Completing the square for a linear rotor in an axial field

(a) A linear rotor has H = L² + V with V = −16 cos θ − cos²θ − 4 cos³θ, in units of its rotational constant. E₀ is its lowest energy. Bound E₀ from below by factorizing H, and from above by a trial state.
(b) As in (a), with V = −16 cos θ − 2 cos²θ − 4 cos³θ.
(c) As in (a), with V = −16 cos θ − 4 cos²θ − 4 cos³θ.

Bounds are rounded outwards (lower ones down, upper ones up). Gaps, and the percentages by which bounds miss, come from the rounded numbers as printed.

(a) The ground state has no node, so work among functions of θ alone. Here ∇²ψ = ψ″ + ψ′ cot θ, with weight sin θ. With c = cos θ ∈ [−1, 1], V = −4c³ − c² − 16c.

For real W(θ), integrating ‖ψ′ + Wψ‖² by parts gives H = A†A + U, with A = d/dθ + W and U = V + div W − W², where div W = W′ + W cot θ. As A†A ≥ 0, E₀ ≥ inf U, and a number lies under U if the difference can be written with no negative term.

With W = a sin θ, U = −4c³ + (a² − 1)c² + (2a − 16)c − a², and inf U is largest near a = 3.40. For W = (17/5) sin θ,
  div W = 34c/5 and W² = 289/25 − 289c²/25
  U = −4c³ + 264c²/25 − 46c/5 − 289/25
  U + 1421/100 = −4c³ + 264c²/25 − 46c/5 + 53/20 = 4(c − 4/5)²(1 − c) + (4/25)(c − 3/4)² ≥ 0
so E₀ ≥ −1421/100 = −14.21.

Upper bound. The mean energy of any trial state is at least E₀. Take ψ = 1 + 2c, so that ψ′ = −2 sin θ. Averaging over the normalized measure, ⟨cⁿ⁺²⟩/⟨cⁿ⟩ = (n + 1)/(n + 3) and odd moments vanish, so ⟨c²⟩ = 1/3 and ⟨c⁴⟩ = 1/5. Then
  norm = ⟨4c² + 4c + 1⟩ = 4/3 + 1 = 7/3
  kinetic = ⟨−4c² + 4⟩ = −4/3 + 4 = 8/3
  potential = ⟨−16c⁵ − 20c⁴ − 72c³ − 65c² − 16c⟩ = −4 − 65/3 = −77/3
and E₀ ≤ (8/3 − 77/3)/(7/3) = −69/7 < −9.85.

A more flexible state does better. Take ψ = 1 + 7c + 7c², so that ψ′ = (−14c − 7) sin θ. With ⟨c⁶⟩ = 1/7 as well,
  norm = ⟨49c⁴ + 98c³ + 63c² + 14c + 1⟩ = 49/5 + 21 + 1 = 159/5
  kinetic = ⟨−196c⁴ − 196c³ + 147c² + 196c + 49⟩ = −196/5 + 49 + 49 = 294/5
  potential = ⟨−196c⁷ − 441c⁶ − 1134c⁵ − 1687c⁴ − 1026c³ − 225c² − 16c⟩ = −63 − 1687/5 − 75 = −2377/5
and E₀ ≤ (294/5 − 2377/5)/(159/5) = −2083/159 < −13.10.

So −14.21 ≤ E₀ ≤ −13.10, a gap of 16% of the zero-point energy (6.82). Numerically (uncertified) E₀ ≈ −14.177. On the same scale the lower bound misses it by 0.48%, and the upper bounds −9.85 and −13.10 by 63% and 16%. In the numerical state, ⟨A†A⟩ makes up 6% of E₀ + 1421/100 and ⟨U + 1421/100⟩ the other 94%.

(b) With c = cos θ ∈ [−1, 1], V = −4c³ − 2c² − 16c.

With W = a sin θ, U = −4c³ + (a² − 2)c² + (2a − 16)c − a², and inf U is largest near a = 3.52. For W = (88/25) sin θ,
  div W = 176c/25 and W² = 7744/625 − 7744c²/625
  U = −4c³ + 6494c²/625 − 224c/25 − 7744/625
  U + 374/25 = −4c³ + 6494c²/625 − 224c/25 + 1606/625 = (1 − c)[4(c − 4/5)² + (6/625)(c + 1)] ≥ 0
so E₀ ≥ −374/25 = −14.96.

Upper bound. Take ψ = 1 + 2c, so that ψ′ = −2 sin θ. Averaging over the normalized measure, ⟨cⁿ⁺²⟩/⟨cⁿ⟩ = (n + 1)/(n + 3) and odd moments vanish, so ⟨c²⟩ = 1/3 and ⟨c⁴⟩ = 1/5. Then
  norm = ⟨4c² + 4c + 1⟩ = 4/3 + 1 = 7/3
  kinetic = ⟨−4c² + 4⟩ = −4/3 + 4 = 8/3
  potential = ⟨−16c⁵ − 24c⁴ − 76c³ − 66c² − 16c⟩ = −24/5 − 22 = −134/5
and E₀ ≤ (8/3 − 134/5)/(7/3) = −362/35 < −10.34.

A more flexible state does better. Take ψ = 1 + 9c + 10c², so that ψ′ = (−20c − 9) sin θ. With ⟨c⁶⟩ = 1/7 as well,
  norm = ⟨100c⁴ + 180c³ + 101c² + 18c + 1⟩ = 20 + 101/3 + 1 = 164/3
  kinetic = ⟨−400c⁴ − 360c³ + 319c² + 360c + 81⟩ = −80 + 319/3 + 81 = 322/3
  potential = ⟨−400c⁷ − 920c⁶ − 2364c⁵ − 3154c⁴ − 1656c³ − 290c² − 16c⟩ = −920/7 − 3154/5 − 290/3 = −90184/105
and E₀ ≤ (322/3 − 90184/105)/(164/3) = −39457/2870 < −13.74.

So −14.96 ≤ E₀ ≤ −13.74, a gap of 17% of the zero-point energy (7.07). Numerically (uncertified) E₀ ≈ −14.933. On the same scale the lower bound misses it by 0.38%, and the upper bounds −10.34 and −13.74 by 65% and 17%. In the numerical state, ⟨A†A⟩ makes up 6% of E₀ + 374/25 and ⟨U + 374/25⟩ the other 94%.

(c) With c = cos θ ∈ [−1, 1], V = −4c³ − 4c² − 16c.

With W = a sin θ, U = −4c³ + (a² − 4)c² + (2a − 16)c − a², and inf U is largest near a = 3.76. For W = (94/25) sin θ,
  div W = 188c/25 and W² = 8836/625 − 8836c²/625
  U = −4c³ + 6336c²/625 − 212c/25 − 8836/625
  U + 4121/250 = −4c³ + 6336c²/625 − 212c/25 + 2933/1250 = (c − 3/4)²(130991/32500 − 4c) + (3481/32500)(c − 203/236)² ≥ 0
so E₀ ≥ −4121/250 = −16.484.

With W = (kc² + bc + a) sin θ, U = k²c⁶ + 2bkc⁵ + (2ak + b² − k²)c⁴ + (2ab − 2bk + 4k − 4)c³ + (a² − 2ak − b² + 3b − 4)c² + (−2ab + 2a − 2k − 16)c − a² − b, and inf U is largest near a = 4.05, b = −0.596 and k = 0.314. For W = (8c²/25 − 3c/5 + 81/20) sin θ,
  div W = 32c³/25 − 9c²/5 + 373c/50 + 3/5 and W² = −64c⁶/625 + 48c⁵/125 − 1781c⁴/625 + 1119c³/250 − 26901c²/2000 − 243c/50 + 6561/400
  U = 64c⁶/625 − 48c⁵/125 + 1781c⁴/625 − 1799c³/250 + 15301c²/2000 − 92c/25 − 6321/400
  U + 247/15 = (c − 5/8)²[(c − 3/4)²[(64/625)(c − 1/2)² + 7264/43125] + (89888/43125)(c − 1479/1696)²] + (3/800)(c − 19/24)² ≥ 0
so E₀ ≥ −247/15 > −16.467.

Upper bound. Take ψ = 1 + 2c, so that ψ′ = −2 sin θ. Averaging over the normalized measure, ⟨cⁿ⁺²⟩/⟨cⁿ⟩ = (n + 1)/(n + 3) and odd moments vanish, so ⟨c²⟩ = 1/3 and ⟨c⁴⟩ = 1/5. Then
  norm = ⟨4c² + 4c + 1⟩ = 4/3 + 1 = 7/3
  kinetic = ⟨−4c² + 4⟩ = −4/3 + 4 = 8/3
  potential = ⟨−16c⁵ − 32c⁴ − 84c³ − 68c² − 16c⟩ = −32/5 − 68/3 = −436/15
and E₀ ≤ (8/3 − 436/15)/(7/3) = −396/35 < −11.314.

A more flexible state does better. Take ψ = 1 + 9c + 10c², so that ψ′ = (−20c − 9) sin θ. With ⟨c⁶⟩ = 1/7 as well,
  norm = ⟨100c⁴ + 180c³ + 101c² + 18c + 1⟩ = 20 + 101/3 + 1 = 164/3
  kinetic = ⟨−400c⁴ − 360c³ + 319c² + 360c + 81⟩ = −80 + 319/3 + 81 = 322/3
  potential = ⟨−400c⁷ − 1120c⁶ − 2724c⁵ − 3356c⁴ − 1692c³ − 292c² − 16c⟩ = −160 − 3356/5 − 292/3 = −13928/15
and E₀ ≤ (322/3 − 13928/15)/(164/3) = −6159/410 < −15.021.

So −16.467 ≤ E₀ ≤ −15.021, a gap of 19% of the zero-point energy (7.54). Numerically (uncertified) E₀ ≈ −16.4632. On the same scale the lower bounds −16.484 and −16.467 miss it by 0.28% and 0.050%, and the upper bounds −11.314 and −15.021 by 68% and 19%. In the numerical state, and for the last W, ⟨A†A⟩ makes up 2% of E₀ + 247/15 and ⟨U + 247/15⟩ the other 98%.